A donor and its image at an impenetrable interface

Let r₁ and r₂ be the distances from z = −1 and z = 1 on the axis. An electron is kept to z > 0, with ψ = 0 on the boundary and H = −½∇² + 0.5/r₁ − 1/r₂ (its own image is neglected), in effective atomic units. Enclose E, the lowest level with L_z = 0, in the 3D continuum.

Bounds are rounded outwards (lower ones down, upper ones up), as are the least and greatest ratios before they are added. Gaps come from the printed numbers.

Removing the wall and the repulsion gives E ≥ −1/2.

With ξ, η = (r₁ ± r₂)/2 and ψ = f(ξ)g(η), 2r₁r₂(H − ε)ψ/ψ = α(ξ) + β(η), where
  αf = (1 − ξ²)f″ − 2ξf′ − (2εξ² + ξ)f,
  βg = (η² − 1)g″ + 2ηg′ + (2εη² − 3η)g.
For positive f and g that vanish at the wall, min α + min β ≥ 0 proves E ≥ ε, and max α + max β ≤ 0 proves E ≤ ε, since (H − ε)ψ/ψ then has one sign (Barta). Write ε = −p²/2. Put t = (ξ − 1)/(ξ + 1) in f and η = 1 − t in g, with derivatives in t from now on. The form f = e^(−pξ)(ξ + 1)^σ u(t), with σ = 0.5/p − 1, keeps α bounded. When a quotient's numerator and denominator are expanded in t^j(1 − t)^(n − j), it is a weighted mean of the ratios of their coefficients.

At p = 0.549:
  301401αu = −(301401t − 602802t² + 301401t³)u″ − (301401 − 1318480.596t + 355203t²)u′ + (147280.860801 − 2401t)u,
  u = 183 + t,
  α = (26650996.526583 + 1026378.456801t − 357604t²)/[301401(183 + t)],
  with ratios 26650996.526583/55156383 ≈ 0.4832, 54328371.509967/110614167 ≈ 0.4912, 27319770.983384/55457784 ≈ 0.4926.
  βg = −(2t − t²)g″ − (2 − 2t)g′ − (3.301401 − 3.602802t + 0.301401t²)g, and a finite β needs g″(1) = 0,
  g = (1 − t)(129 − 53t + 23t² − 2t³ + 4t⁴ − 3t⁵ + 2t⁶) = 129 − 182t + 76t² − 25t³ + 6t⁴ − 7t⁵ + 5t⁶ − 2t⁷,
  β = (−61.880729 + 31.735711t − 7.761458t² − 88.558499t³ + 248.656569t⁴ − 269.081787t⁵ + 93.383188t⁶ + 8.109807t⁷ − 0.602802t⁸)/(129 − 53t + 23t² − 2t³ + 4t⁴ − 3t⁵ + 2t⁶),
  with ratios −61.880729/129 ≈ −0.4797, −463.310121/979 ≈ −0.4732, −1518.271893/3264 ≈ −0.4652, −2933.99814/6247 ≈ −0.4697, −3531.458941/7514 ≈ −0.4700, −2669.8406/5822 ≈ −0.4586, −1290.1401/2841 ≈ −0.4541, −380/800 ≈ −0.4750, −46/100 ≈ −0.4600.
Since 0.483 − 0.480 > 0, E ≥ −0.15071.

At p = 0.542:
  73441αu = −(73441t − 146882t² + 73441t³)u″ − (73441 − 317484.088t + 84823t²)u′ + (33434.365924 − 441t)u,
  u = 1,
  α = (33434.365924 − 441t)/73441,
  with ratios 33434.365924/73441 ≈ 0.4553, 32993.365924/73441 ≈ 0.4492.
  βg = −(2t − t²)g″ − (2 − 2t)g′ − (3.293764 − 3.587528t + 0.293764t²)g,
  g = (1 − t)(53 − 22t + 10t² − 2t³ + 3t⁴ − 2t⁵ + t⁶) = 53 − 75t + 32t² − 12t³ + 5t⁴ − 5t⁵ + 3t⁶ − t⁷,
  β = (−24.569492 + 6.601792t + 24.567252t² − 103.074384t³ + 178.006012t⁴ − 150.06236t⁵ + 44.649888t⁶ + 4.175056t⁷ − 0.293764t⁸)/(53 − 22t + 10t² − 2t³ + 3t⁴ − 2t⁵ + t⁶),
  with ratios −24.569492/53 ≈ −0.4636, −189.954144/402 ≈ −0.4725, −617.16598/1340 ≈ −0.4606, −1192.924792/2564 ≈ −0.4653, −1457.658848/3083 ≈ −0.4728, −1122.265944/2388 ≈ −0.4700, −549.044324/1165 ≈ −0.4713, −163/328 ≈ −0.4970, −20/41 ≈ −0.4878.
Since 0.456 − 0.460 < 0, E ≤ −0.14688.

Polynomials fitted to flatten α and β do better, and are checked exactly. Numerical solutions guide the fits and each ε. The ranges are taken at ε ≈ E, and gaps are relative to the free level's binding 1/2 for charge 1. Degree 2 was dropped as too coarse.
degree | range of α | range of β | lower | upper | relative gap | seconds
3 | 1.7e-5 | 0.60 | −0.193 | −0.104 | 0.18 | 0.2
4 | 3.5e-6 | 0.20 | −0.165 | −0.134 | 0.062 | 0.2
6 | 2.0e-7 | 0.0086 | −0.1493 | −0.1480 | 0.0026 | 0.1
8 | 1.4e-8 | 3.4e-4 | −0.148720 | −0.148672 | 9.6e-5 | 0.1
11 | 4.0e-10 | 2.4e-6 | −0.14869647 | −0.14869612 | 7.0e-7 | 0.2
α and β approach the separation constants 0.4694 and −0.4694 (uncertified).

Varying the nucleus's z:
nucleus's z | lower | upper
0.7 | −0.07839 | −0.07838
0.9 | −0.12205 | −0.12204
1 | −0.14870 | −0.14869
1.4 | −0.25077 | −0.25076